Ground state of 6 logarithmic charges on the half-line x > −4 beside 2 fixed charges

6 classical unit charges move on the half-line x > −4, with the pair energy −ln|x − x′|. Each also has the energy U(x) = x − 2 ln|x + 4| − 2 ln|x|, from a uniform field, a charge 2 fixed at −4 and a charge 2 fixed at 0. Find the lowest energy E₀, and how many charges lie on each side of 0.

Bounds, including the cost of any other n, are rounded outwards (lower ones down, upper ones up). Gaps come from the printed bounds.

With the order fixed, and the number n of charges left of 0, every term is convex, so the energy lies above its tangent plane and a stationary point is that sector's minimum. Following Stieltjes, let y = Π(x − x_i). The force on x_i from the other mobile charges is y″/(2y′), and must equal U′ = 1 − 2/(x + 4) − 2/x. So (x² + 4x)y″ + (−2x² + 16)y′ vanishes at all 6 zeros of y, and is a multiple of y. The leading power fixes the factor as −12x + λ, with λ still free.

Moving −12xy to the left leaves a tridiagonal eigenvalue problem for λ:
1 ↦ 12x
x ↦ 10x² + 16
x² ↦ 8x³ + 2x² + 40x
x³ ↦ 6x⁴ + 6x³ + 72x²
x⁴ ↦ 4x⁵ + 12x⁴ + 112x³
x⁵ ↦ 2x⁶ + 20x⁵ + 160x⁴
x⁶ ↦ 30x⁶ + 216x⁵
The leading minors of λ minus this matrix, by the three-term recursion, are
λ
λ² − 192
λ³ − 2λ² − 592λ + 384
λ⁴ − 8λ³ − 1156λ² + 3936λ + 108288
λ⁵ − 20λ⁴ − 1732λ³ + 19152λ² + 458880λ − 1557504
λ⁶ − 40λ⁵ − 1972λ⁴ + 58912λ³ + 815680λ² − 13254144λ − 38154240
λ⁷ − 70λ⁶ − 1204λ⁵ + 126712λ⁴ − 203456λ³ − 45998208λ² + 161233920λ + 1817468928

The last has 7 real roots. Each gives a y with a different n, as isolating its zeros in interval arithmetic shows, so every sector is covered. Σx and E use the unrounded zeros.
λ | Σx | zeros | n | E, at least
−36.081 | 33.04 | 0.893, 2.059, 3.642, 5.717, 8.447, 12.283 | 0 | −31.3655
−19.871 | 24.935 | −3.137, 1.275, 2.831, 4.893, 7.62, 11.454 | 1 | −38.6361
−4.942 | 17.471 | −3.371, −2.454, 1.917, 4.012, 6.758, 10.608 | 2 | −42.5431
9.299 | 10.35 | −3.493, −2.798, −1.815, 2.961, 5.799, 9.697 | 3 | −43.468282
23.931 | 3.035 | −3.575, −3.007, −2.24, −1.294, 4.551, 8.599 | 4 | −41.5221
39.923 | −4.961 | −3.638, −3.16, −2.525, −1.76, −0.925, 7.046 | 5 | −36.5455
57.74 | −13.87 | −3.689, −3.28, −2.741, −2.095, −1.384, −0.681 | 6 | −28.1588
Each sector attains its E, so −43.468282 ≤ E₀ ≤ −43.468281, with n = 3. Any other n costs at least 0.92 more. For n = 3, y ≈ x⁶ − 10.35x⁵ − 26.31x⁴ + 287.9x³ + 487.1x² − 1717x − 2954.

Cluster bounds, for comparison. Averaging over all subsets of m charges, E is 30/(m(m − 1)) times the mean energy of a subset in the weaker field tU, with t = (m − 1)/5. The same equation gives a subset's minimum. The last column is the gap per pair, relative to the unit coupling.
m | t | best positions | minimum | factor | lower bound | gap
2 | 1/5 | −3.075, 6.673 | −3.68191 | 15 | −55.229 | 78%
3 | 2/5 | −3.118, 2.85, 8.908 | −9.60126 | 5 | −48.007 | 30%
4 | 3/5 | −3.39, −2.123, 3.682, 8.788 | −18.50506 | 5/2 | −46.263 | 19%
5 | 4/5 | −3.38, −2.326, 2.491, 5.512, 9.869 | −29.58428 | 3/2 | −44.377 | 6.1%